Relaxation rate of a birth–death process with self-repressed production

A count n = 0, 1, 2, … rises by one at rate b(n) = 40/(n + 5) (self-repressed production) and falls by one at rate d(n) = n + 0.1n(n − 1) (decay + pairwise competition). Bound the generator's gap Δ, with no cut-off on n.

Bounds are rounded outwards (lower ones down, upper ones up), and the constant B in Hardy's inequality is rounded up. Percentages come from the printed bounds.

For any observable f, the differences f(n+1) − f(n) decay under a tridiagonal matrix whose row n is −d(n), a(n) = b(n) + d(n+1), −b(n+1). Constants drop out, so its lowest level is Δ. A positive trial vector with successive ratios v(n) gives Chen's Barta-type bound Δ ≥ inf κ(n), κ = a(n) − d(n)/v(n−1) − b(n+1)v(n).
With v = 1, κ = (n³ + 16n² + 85n + 350)/[5(n + 5)(n + 6)], and runs 7/3, 2.15, 74/35, 97/45, 101/45, 26/11, …. Its least value is at n = 2, so Δ ≥ 74/35.

From π(n+1)/π(n) = b(n)/d(n+1), the equilibrium π runs 0.0068, 0.054, 0.165, 0.262, 0.252, 0.160, 0.071, 0.023, 0.0056, …, with median 4. Hardy's inequality gives Δ ≥ 1/(4B), where B is the largest product of a tail's probability and the resistance Σ1/(πb) between it and the median. From the unrounded π, the largest on each side are 0.2260 × 1.826 for n ≤ 2 and 0.1010 × 2.459 for n ≥ 6. So Δ ≥ 1/(4 × 0.413) ≥ 0.605.

To force κ ≥ x, take p(n) = b(n+1)v(n) from the pivots p(n) = a(n) − x − b(n)d(n)/p(n−1):
n | b | d | a | p at x = 2.22, rounded down | at 2.23, up
0 | 8 | 0 | 9 | 6.78 | 6.77
1 | 20/3 | 1 | 133/15 | 5.663 | 5.652
2 | 40/7 | 2.2 | 326/35 | 4.874 | 4.861
3 | 5 | 3.6 | 10.2 | 4.286 | 4.268
4 | 40/9 | 5.2 | 103/9 | 3.832 | 3.8
5 | 4 | 7 | 13 | 3.473 | 3.402
6 | 40/11 | 9 | 816/55 | 3.193 | 2.987
7 | 10/3 | 11.2 | 254/15 | 3.021 | 2.205
8 | 40/13 | 13.6 | 1253/65 | 3.205 | −1.93
9 | 20/7 | 16.2 | 153/7 | – | –
As p(8) ≥ b(9), continue with v = 1. Then κ(9 + j) − 2.22 ≥ (10j³ + 319j² + 2941j + 8090)/[50(j + 14)(j + 15)] ≥ 0, so Δ ≥ 2.22. The pivot −1.93 shows that a finite block has a level at or below 2.23, so Δ ≤ 2.23.

The same two tests, with x optimized:
pivots kept | tail v | Δ ≥ | Δ ≤ | width over the best upper bound | seconds
2 | 1 | 2.11 | 6.36 | 191% | 0.1
3 | 1 | 2.132 | 4.65 | 113% | 0.1
5 | 1 | 2.173 | 2.87 | 31% | 0.1
7 | 1 | 2.2140 | 2.316 | 4.6% | 0.1
9 | 1 | 2.22131 | 2.2268 | 0.25% | 0.1
10 | 1 | 2.22162 | 2.22248 | 0.039% | 0.1
12 | 1 | 2.22168 | 2.22170 | <0.001% | 0.1

So 2.22168 ≤ Δ ≤ 2.22170, a width of under 0.001% of the upper bound. Hardy reaches 27% of that bound, and v = 1 reaches 95%. The test function n has ⟨b⟩/Var n ≈ 4.78/2.15, about 1.00 times that bound (uncertified).